XY chain of three spins with a mode that stretches one bond and shortens another

With Pauli matrices X, Y, Z, and no cut-off on the quanta, whose energy is the unit,
H = h + a†a + gV(a + a†), g = 0.4,
h = 0.25(X₁ + X₂ + X₃) + X₁X₂ + Y₁Y₂ + X₂X₃ + Y₂Y₃,
V = −X₁X₂ − Y₁Y₂ + X₂X₃ + Y₂Y₃.
Enclose the lowest energy E.

Bounds are rounded outwards (lower ones down, upper ones up). Gaps come from the printed numbers.

h has the lowest level −3.061. With |A|² = A†A, dropping |a + gV|² leaves h − 0.16V² ≥ −3.788, where
V² = 4 − 2(Z₁Z₂ + X₁X₃ + Y₁Y₃ + Z₂Z₃).
The bound ignores the commutators
C = [h, V] = −0.5i(Y₁Z₂ + Z₁Y₂ − Y₂Z₃ − Z₂Y₃) + 4i(X₁Z₂Y₃ − Y₁Z₂X₃),
D = [V, C] = −X₁ − X₃ − 2X₂ − 8(X₁X₂ + Y₁Y₂ + X₂X₃ + Y₂Y₃) − X₁Y₂Y₃ + X₁Z₂Z₃ − Y₁Y₂X₃ + Z₁Z₂X₃ + 2Y₁X₂Y₃,
C†C = 33 + 4(X₁ + X₃) + 0.5(X₁X₂ − Y₁Y₃ + X₂X₃) − 32.5Z₁Z₃ + 8(X₁X₂X₃ + Y₁X₂Y₃).

Eigenstates have ⟨[H, Va]⟩ = ⟨(C − V)a − gV²⟩ = 0. Adding cg times this and its adjoint turns the square into |a + g(1 − c)V − gcC|², and leaves h − g²[(1 + c²)V² − c(1 − c)D + c²C†C]. Its lowest level, a lower bound on E for any c, is at least −3.516 at c = 0.1, −3.443 at 0.15, −3.411 at 0.2, −3.423 at 0.25 and −3.484 at 0.3 (near the best of eleven values tried, 6 ms in all). For c = 0.2 the operator is
h − 0.1664V² + 0.0256D − 0.0064C†C = −0.8768 + 0.1988(X₁ + X₂ + X₃) + 0.792(X₁X₂ + X₂X₃) + 0.7952(Y₁Y₂ + Y₂Y₃) + 0.3328(Z₁Z₂ + X₁X₃ + Z₂Z₃) + 0.336Y₁Y₃ + 0.208Z₁Z₃ − 0.0512X₁X₂X₃ − 0.0256(X₁Y₂Y₃ − X₁Z₂Z₃ + Y₁Y₂X₃ − Z₁Z₂X₃).

The adiabatic bound works with the coordinate q = (a + a†)/2 instead. The zero-point energy of an oscillator of frequency κ gives a†a ≥ (1 − κ²)q² − (1 − κ)/2, and what is left can be minimized at each q. The lowest level of h + 0.8qV is concave in q, so it lies above its chords, and its slope is at most 2.32 in size. At q = 0, ±0.2, …, ±1.4 it is at least −3.061, −3.099, −3.208, −3.38, −3.605, −3.872, −4.171, −4.497. With κ = 0.45 the worst piece is −2.705 − 1.125q + 0.7975q² − 0.275, at q ≈ 0.705, so E ≥ −3.377. A finer and wider grid gives −3.371 at κ = 0.45, and a coherent state at q = 0 gives E ≤ −3.060.

Ritz gives −3.231 with 1 quantum, −3.269 with 2, −3.28237 with 4 and −3.2829229 with 8. From below, E ≥ x if every 8×8 pivot Fₙ = h + n − x − (n + 1)g²VFₙ₊₁⁻¹V is positive, where a completed square shows Fₙ ≥ n/2 for large n. With that and Ritz at 19 quanta, E is in [−3.2829231, −3.2829230] (20 ms). Relative to the shift from h's level (≈ 0.222) the gaps are 228% (square), 58% (commutator) and 40% (adiabatic).

uncertified means | h | V² | D | C†C
lowest level at c = 0 | −3.00 | 4.93 | 22.27 | 25.14
at c = 0.2 | −3.00 | 4.91 | 22.30 | 25.33
Ritz state, with ⟨a†a⟩ ≈ 0.14 | −2.84 | 4.71 | 21.59 | 33.34

As g varies, with the lower bounds on the left:
g | square | commutator (c) | adiabatic (κ) | E | coherent state
0.1 | −3.103 | −3.080 (0.2) | −3.076 (0.97) | [−3.072, −3.071] | −3.060
0.2 | −3.231 | −3.139 (0.2) | −3.124 (0.88) | [−3.107, −3.106] | −3.060
0.3 | −3.455 | −3.245 (0.2) | −3.213 (0.7) | [−3.172, −3.171] | −3.060
0.4 | −3.788 | −3.411 (0.2) | −3.371 (0.45) | [−3.283, −3.282] | −3.060
0.6 | −4.862 | −4.159 (0.15) | −4.287 (0.1) | [−3.921, −3.920] | −3.813
0.8 | −6.600 | −5.903 (0.1) | −6.205 (0.05) | [−5.741, −5.740] | −5.716